The low levels of He₂H⁴⁺ as a bent triatomic

Nuclei 1–3, of charges 2, 2, 1, are fixed in the xy plane with R₁₂ = 2.5, R₂₃ = 2.5 and an angle of 150° at 2, which the x axis bisects. An electron in ℝ³, at distances r₁, r₂, r₃ from them, has H = −½Δ − 2/r₁ − 2/r₂ − 1/r₃ in atomic units. Which levels lie below −1.36125, and in what order?

Bounds are rounded outwards (lower ones down, upper ones up). Gaps come from the printed bounds.

The point group is Cs, and no two sites are equivalent. Its 2 symmetry sectors are named here by a function that belongs to each, about the centroid, (s) being the invariant one. The second level of (s) is called 2(s). One s orbital on each of the 3 sites spans 3×(s), and the 9 p orbitals span 6×(s) and 3×(z).

The table gives the distances Rᵢⱼ and, from their unrounded values, the potential of the other charges Zⱼ and ⟨H⟩ (rounded up) in each nucleus's own 1s orbital.
site | to 1 | to 2 | to 3 | Σ Zⱼ/Rᵢⱼ | 1s energy
1 | 0 | 2.5 | 4.83 | 1.01 | −3.00
2 | 2.5 | 0 | 2.5 | 1.20 | −3.19
3 | 4.83 | 2.5 | 0 | 1.21 | −1.69

By Birman–Schwinger, the levels below −(1.65)²/2 are as many as the eigenvalues above 1.65 of Σ ZᵢPᵢₙ/n, where Zᵢ is site i's charge and Pᵢₙ projects on its shell n of Sturmians (hydrogen orbitals with exponent 1.65) in the inner product of −½Δ + 1.36125. Past shell N, replacing 1/n by 0 can only lower that count, and by 1/(N+1) only raise it. The larger count is finite once 5/(N+1) < 1.65, from N = 3 on. Interval arithmetic gives these numbers of levels in each sector, and of states in all:
N | (s) | (z) | states | time
2 | ≥2 | ≥0 | ≥2 | 4 ms
3 | 2–8 | 0–2 | 2–10 | 7 ms
4 | 3–6 | 1 | 4–7 | 10 ms
6 | 4–5 | 1 | 5–6 | 30 ms
8 | 5 | 1 | 6 | 80 ms
So exactly 6 states, not counting spin, lie below −1.36125.

Moving the exponent from 1.65 until a count changes encloses each level E.
level | N=4 (80 ms) | N=8 (0.3 s) | N=12 (3.5 s) | functions | last gap/(−E)
1(s) | [−3.54, −2.81] | [−3.29, −3.16] | [−3.253, −3.208] | 1092 | 1%
2(s) | [−3.43, −2.48] | [−3.07, −2.84] | [−3.01, −2.93] | 1092 | 3%
3(s) | [−1.91, −1.45] | [−1.766, −1.722] | [−1.755, −1.740] | 1092 | 0.9%
4(s) | [−1.76, −1.32] | [−1.579, −1.547] | [−1.5688, −1.5599] | 1092 | 0.6%
5(s) | [−1.61, −1.12] | [−1.51, −1.39] | [−1.474, −1.436] | 1092 | 3%
1(z) | [−1.62, −1.40] | [−1.569, −1.557] | [−1.5667, −1.5642] | 858 | 0.2%
Of 5 pairs of levels in different sectors, these columns order 2, 4 and 4. N = 12 proves 1(s) < 2(s) < 3(s) < (4(s), 1(z), overlapping) < 5(s).

The counts are also what Lehmann's method needs. If (H−λ)(H+1.36125) is negative on the span of m independent trial functions of a sector, the top m of its counted levels lie above λ. With Ritz's upper bounds, even-tempered s, p, d and f Gaussians of that symmetry give
1(s) in [−3.234843, −3.234778], 2(s) in [−2.977946, −2.977889], 3(s) in [−1.74919, −1.74904], 4(s) in [−1.5662, −1.5650] and 5(s) in [−1.45960, −1.45870] (321 functions, 2.6 s);
1(z) in [−1.5672, −1.5659] (135 functions, 1.4 s).
Taking the better of each pair of bounds, 1(s) < 2(s) < 3(s) < (1(z), 4(s), overlapping) < 5(s).

The first excitation, to 2(s), costs between 0.256 and 0.257.

With all lengths times 2, N = 12 gives 1(s) in [−2.67, −2.51], 2(s) in [−2.61, −2.36], 3(s) in [−1.249, −1.216], 1(z) in [−1.0897, −1.0800], 4(s) in [−1.174, −1.136] and 5(s) in [−1.086, −1.069]. These enclosures don't show that any pair changes order.